The lowest σ level of BeLi⁶⁺ at R = 0.55, by local energies

In atomic units and in the 3D continuum, one electron has h = −∇²/2 − 4/r₁ − 3/r₂, with the two centres fixed 0.55 apart. Bound its lowest energy E.

Final and intermediate bounds are rounded outwards (lower ones down, upper ones up), with their coefficients and those of P rounded in the safe direction. Gaps come from the printed bounds.

1. The united atom. Giving the centres 4/7 and 3/7 of the kinetic energy makes h an average of two atoms of charge 7: E ≥ −7²/2 = −24.5.

2. Separation. Put ξ = (r₁ + r₂)/0.55, η = (r₂ − r₁)/0.55, x = (1 − η)/2 and ψ = (ξ + c)^σ·e^(βη − pξ)P(x), with σ = 3.85/(2p) − 1. Then hψ/ψ + 2p²/0.55² = (GP/P − f)/(2r₁r₂), where y = 1/(ξ + c),
f = σ[2pc + σ + 1 − 2(p(c² − 1) + cσ)y + (σ − 1)(c² − 1)y²] and GP = x(1 − x)(4(p² − β²)P + 4βP′ − P″) + (1 − 2x)((2β − 0.55)P − P′).
By Barta's inequality, P > 0 and GP ≥ P·max f prove that h is at least −2p²/R², with R the distance between the centres. P comes from the power series, and a polynomial is nonnegative on [0, 1] if its coefficients' running sums are.
At p = 1.58, σ = 3.85/3.16 − 1 ≈ 0.21835, and c = 0.9 gives f ≤ 0.888 + 0.046y + 0.033y² ≤ 0.922 for 0 < y ≤ 1/1.9.
With β = 0.4, P = 1 − 0.7x + 1.7x² has GP − 0.922P = 0.028 − 0.004x + 0.08008x² + 16.13944x³ − 15.88752x⁴, with running sums 0.028, 0.024, 0.10408, 16.24352, 0.356.
So E ≥ −2·1.58²/0.55² ≥ −16.5052.
At p = 1.476, σ = 3.85/2.952 − 1 ≈ 0.30420, and c = 0.91 gives f ≤ 1.2140 − 0.0140y + 0.0364y² ≤ 1.2167 for 0 < y ≤ 1/1.91.
With β = 0.4, P = 1 − 0.967x + 1.257x² − 0.39x³ + 0.446x⁴ has GP − 1.2167P = 0.0003 − 0.0000971x + 0.007802132x² − 0.004634904x³ + 0.111873112x⁴ + 3.672718144x⁵ − 3.601139584x⁶, with running sums 0.0003, 0.0002029, 0.008005032, 0.003370128, 0.11524324, 3.787961384, 0.1868218.
So E ≥ −2·1.476²/0.55² ≥ −14.4039.
At p = 1.463, σ = 3.85/2.926 − 1 ≈ 0.31579, and c = 0.908 gives f ≤ 1.2546 − 0.0189y + 0.0380y² ≤ 1.2552 for 0 < y ≤ 1/1.908.
With β = 0.5, P = 1 − 0.806x + 1.021x² − 0.215x³ + 0.32x⁴ + 0.033x⁵ + 0.069x⁶ has GP − 1.2552P = 0.0008 + 0.0024672x + 0.004265144x² − 0.004965348x³ + 0.014851664x⁴ + 0.00681806x⁵ + 1.140597588x⁶ − 0.617886864x⁷ − 0.521741844x⁸, with running sums 0.0008, 0.0032672, 0.007532344, 0.002566996, 0.01741866, 0.02423672, 1.164834308, 0.546947444, 0.0252056.
So E ≥ −2·1.463²/0.55² = −14.1512.

3. A trial state. Take e^(−1.34ξ)Y with Y = 1 + 0.4η + 0.5η² + 0.1η³. The volume element is (ξ² − η²)dξ dη. So for charges Z₁ and Z₂ and a decay rate w in ξ, ⟨h⟩ = 2⟨w²(ξ² − 1) + (1 − η²)Y′²/Y² − R(Z₁ + Z₂)ξ − R(Z₁ − Z₂)η⟩/(R²⟨ξ² − η²⟩), with separate averages over ξ and η. The weight e^(−2.68ξ) on ξ > 1 gives ⟨ξ⟩ = 92/67 and ⟨ξ²⟩ = 9089/4489. Also
Y² = 1 + 0.8η + 1.16η² + 0.6η³ + 0.33η⁴ + 0.1η⁵ + 0.01η⁶ and (1 − η²)Y′² = 0.16 + 0.8η + 1.08η² − 0.2η³ − 1.15η⁴ − 0.6η⁵ − 0.09η⁶.
The weight Y² has mean 3817/2625 on |η| < 1, and gives ⟨η⟩ = 2105/7634, ⟨η²⟩ = 4832/11451 and ⟨(1 − η²)Y′²/Y²⟩ = 1455/7634. So
⟨h⟩ ≈ 2(1.34²·1.024727 + 0.1905947 − 3.85·1.373134 − 0.55·0.2757401)/(0.55²(2.024727 − 0.4219719)), and ⟨h⟩ ≤ −14.0569.

Result: −14.1512 ≤ E ≤ −14.0569. Relative to the trial state's total binding, 14.0569, the gaps are 74.3% (united atom), 17.4% (P of degree 2), 2.5% (P of degree 4) and 0.67% (P of degree 6). Numerical separation gives −14.0607 (uncertified), 0.0905 above the lower bound and 0.0038 below the upper. At p = 1.463, the best functions of ξ and η would have max f ≈ 1.25378 and min GP/P ≈ 1.27576 (uncertified), where the proof has 1.2552 for both.
With the centres' own energy 12/0.55, the total lies between 7.6669 and 7.7613, at least 15.6669 above the separated limit −8.

Second case. One electron has h = −∇²/2 − 4/r₁ − 3/r₂, with the two centres fixed 0.82 apart.

1. The united atom. As in the last case.

2. Separation. Put ξ = (r₁ + r₂)/0.82, η = (r₂ − r₁)/0.82, x = (1 − η)/2 and ψ = (ξ + c)^σ·e^(βη − pξ)P(x), with σ = 5.74/(2p) − 1. Then hψ/ψ + 2p²/0.82² = (GP/P − f)/(2r₁r₂), where y = 1/(ξ + c),
f = σ[2pc + σ + 1 − 2(p(c² − 1) + cσ)y + (σ − 1)(c² − 1)y²] and GP = x(1 − x)(4(p² − β²)P + 4βP′ − P″) + (1 − 2x)((2β − 0.82)P − P′).
At p = 2.4, σ = 5.74/4.8 − 1 ≈ 0.19583, and c = 1 gives f ≤ 1.18 − 0.07y ≤ 1.18 for 0 < y ≤ 1/2.
With β = 0.6, P = 1 − 0.8x + 4.4x² has GP − 1.18P = 0.36x + 7.648x² + 87.856x³ − 95.04x⁴, with running sums 0, 0.36, 8.008, 95.864, 0.824.
So E ≥ −2·2.4²/0.82² ≥ −17.133.
At p = 2.17, σ = 5.74/4.34 − 1 ≈ 0.32258, and c = 0.9 gives f ≤ 1.687 + 0.079y + 0.042y² ≤ 1.741 for 0 < y ≤ 1/1.9.
With β = 0.9, P = 1 − 0.8x + 2.4x² + 0.7x³ + 2.7x⁴ has GP − 1.741P = 0.039 + 0.1644x − 0.07048x² + 0.14922x³ + 55.38078x⁴ − 12.9808x⁵ − 42.10812x⁶, with running sums 0.039, 0.2034, 0.13292, 0.28214, 55.66292, 42.68212, 0.574.
So E ≥ −2·2.17²/0.82² ≥ −14.007.
At p = 2.05, σ = 5.74/4.1 − 1 = 0.4, and c = 0.9 gives f ≤ 2.036 + 0.024y + 0.046y² ≤ 2.062 for 0 < y ≤ 1/1.9.
With β = 1.1, P = 1 − 0.7x + 1.3x² + 0.3x³ + x⁴ + 0.8x⁵ + 0.8x⁶ has GP − 2.062P = 0.018 + 0.0074x + 0.3164x² + 0.2674x³ + 0.16x⁴ + 0.2734x⁵ + 31.9724x⁶ − 23.328x⁷ − 9.576x⁸, with running sums 0.018, 0.0254, 0.3418, 0.6092, 0.7692, 1.0426, 33.015, 9.687, 0.111.
So E ≥ −2·2.05²/0.82² = −12.5.

3. A trial state. Take e^(−1.83ξ)Y with Y = 1 + 0.8η + 1.1η² + 0.4η³. The weight e^(−3.66ξ) on ξ > 1 gives ⟨ξ⟩ = 233/183 and ⟨ξ²⟩ = 56789/33489. Also
Y² = 1 + 1.6η + 2.84η² + 2.56η³ + 1.85η⁴ + 0.88η⁵ + 0.16η⁶ and (1 − η²)Y′² = 0.64 + 3.52η + 6.12η² + 1.76η³ − 5.32η⁴ − 5.28η⁵ − 1.44η⁶.
The weight Y² has mean 4913/2100 on |η| < 1, and gives ⟨η⟩ = 12296/24565, ⟨η²⟩ = 37277/73695 and ⟨(1 − η²)Y′²/Y²⟩ = 14808/24565. So
⟨h⟩ ≈ 2(1.83²·0.69575 + 0.602809 − 5.74·1.27322 − 0.82·0.500550)/(0.82²(1.69575 − 0.505828)), and ⟨h⟩ ≤ −11.963.

Result: −12.5 ≤ E ≤ −11.963. Relative to the trial state's total binding, 11.963, the gaps are 105% (united atom), 43.2% (P of degree 2), 17.1% (P of degree 4) and 4.5% (P of degree 6). Numerical separation gives −11.973 (uncertified). At p = 2.05, the best functions of ξ and η would have max f ≈ 2.0571 and min GP/P ≈ 2.2641 (uncertified), where the proof has 2.062 for both.
With the centres' own energy 12/0.82, the total lies between 2.134 and 2.672, at least 10.134 above the separated limit −8.